Four strictly correlated electrons in an exponential cloud with a dome-shaped core

In continuous three-dimensional space, four electrons have a density ρ that is the sum of a part ∝ (1 − r²/4)² for r < 2, holding 3, and a part ∝ exp(−0.4r), holding 1. Pairs at distance d repel with w = 1/d. V is the least mean repulsion of any plan, a joint distribution of the 4 positions with density ρ.

Bounds on V and on integrals are rounded outwards (lower ones down, upper ones up), and percentages come from the printed numbers unless stated otherwise. The tangent's constant term is rounded down.

For a closed-form bound, project each position stereographically to a unit vector X in four dimensions, with r = 1.4 on the equator. Then 1/d = cc′/|X − X′| for c² = 2.8/(1.96 + r²). By its tangent in |X − X′|² near 1.65², 1/|X − X′| is at least 0.6864 + 0.2226 X·X′. The pair sums are squares of Σc and ΣcX less self-terms, and a mean square is at least the squared mean. With ∫ρc ≥ 3.123, ∫ρc² ≤ 2.825 and |∫ρcX| ≥ 0.63, this gives V ≥ ½[0.6864(3.123² − 2.825) + 0.2226(0.63² − 2.825)] ≥ 2.10.

Upper bounds. The mean number N(r) within r is 1, 2, … at r = 0.926, 1.28, 1.81. Cut ρ into 1600 thin shells of equal weight, deal them into 400 equally likely configurations, optimize each one's angles and rotate it at random. Placing electrons at N(r) = t, 1 + t, 2 + t, … for 0 < t < 1 gives V ≤ 2.16035, the zigzag t, 2 − t, 2 + t, 4 − t gives 2.12945, and annealing the deal gives 2.11610 (3 s).

Lower bounds. Suppose w ≥ g = u(r) + u(r′) + Σ_{l≤L} K_l(r, r′) P_l(cos θ) at all radii and mutual angles θ, where each kernel K_l is positive semidefinite. Summed over all pairs and self-pairs, its term is a sum of squared multipole moments, which average at least those of ρ (zero for l > 0). So V ≥ 3∫ρu + ½∬ρρK₀ − ½Σ∫ρK_l(r, r). A semidefinite program finds g in 18 radial splines, and interval arithmetic checks it everywhere, lowering it slightly where needed. Gaps to the best plan are relative to its repulsion:
L | unknowns | V ≥ | gap | time | g at r = r′ = 1.3
0 | 171 | 1.85398 | 12% | 5 s | 0.385
1 | 342 | 2.11377 | 0.11% | 7 s | 0.527 + 0.169 cos θ
2 | 513 | no gain | 0.11% | 9 s | 0.528 + 0.171 cos θ
3 | 684 | no gain | 0.11% | 11 s | 0.527 + 0.170 cos θ
Terms of g under 0.0005 in size are left out.

So 2.11377 ≤ V ≤ 2.11610. What follows is uncertified. In the best plan, multipole fluctuations account for 5% of the unrounded gap (l = 0) and 11% (l = 1). The rest is any other l, w − g on the plan's pairs, and discretization.

The bound's derivative approximates the Kantorovich potential v = δV/δρ; a trap −v would balance the repulsion. The last three columns are averages over the best plan, for an electron at r and for the count within r:
r | N(r) | ρ | v − v(11) | r² × outward force | distance to nearest neighbour | count's variance
0.51 | 0.20 | 0.34 | 1.69 | 0.11 | 1.8 | 0.16
0.76 | 0.61 | 0.29 | 1.57 | 0.31 | 1.6 | 0.24
0.93 | 1.01 | 0.24 | 1.48 | 0.48 | 1.6 | 0.15
1.1 | 1.49 | 0.19 | 1.38 | 0.66 | 1.7 | 0.37
1.2 | 1.78 | 0.16 | 1.33 | 0.76 | 1.7 | 0.48
1.3 | 2.07 | 0.13 | 1.28 | 0.87 | 1.8 | 0.62
1.5 | 2.57 | 0.076 | 1.18 | 1.08 | 1.9 | 0.58
1.8 | 2.99 | 0.015 | 1.04 | 1.44 | 2.0 | 0.04
5.7 | 3.40 | 0.00026 | 0.241 | 2.78 | 5.2 | 0.24
11 | 3.81 | 3.1×10⁻⁵ | 0 | 2.94 | 10 | 0.15

How closely the rounded series for g follow w at r = r′ = 1.3:
θ | w | L = 1
15° | 2.947 | 0.690
30° | 1.486 | 0.673
45° | 1.005 | 0.647
60° | 0.769 | 0.612
75° | 0.632 | 0.571
90° | 0.544 | 0.527
105° | 0.485 | 0.483
120° | 0.444 | 0.443
150° | 0.398 | 0.381
180° | 0.385 | 0.358

Each program's dual is a relaxed pair distribution. In any plan 4 + 2⟨Σ_{i<j} P_l(cos θ)⟩ is a mean square, but these distributions need to keep it nonnegative only for l ≤ L:
l | L = 1 | plan
1 | 0.7 | 0.7
2 | 3 | 4
3 | 8 | 7
4 | 3 | 2.3
5 | 4 | 3
6 | 7 | 6

Some of the plan's configurations, as radii and angles from the outermost, with their repulsion before rounding:
2.4 at 0°, 1.6 at 116°, 1.6 at 115°, 0.40 at 77°: repulsion 2.46
5.0 at 0°, 1.4 at 125°, 1.3 at 115°, 0.59 at 33°: repulsion 2.18
5.6 at 0°, 1.5 at 149°, 0.99 at 91°, 0.71 at 52°: repulsion 2.14
6.3 at 0°, 1.5 at 160°, 0.88 at 76°, 0.80 at 64°: repulsion 2.10
13 at 0°, 1.1 at 119°, 1.1 at 105°, 0.89 at 47°: repulsion 1.91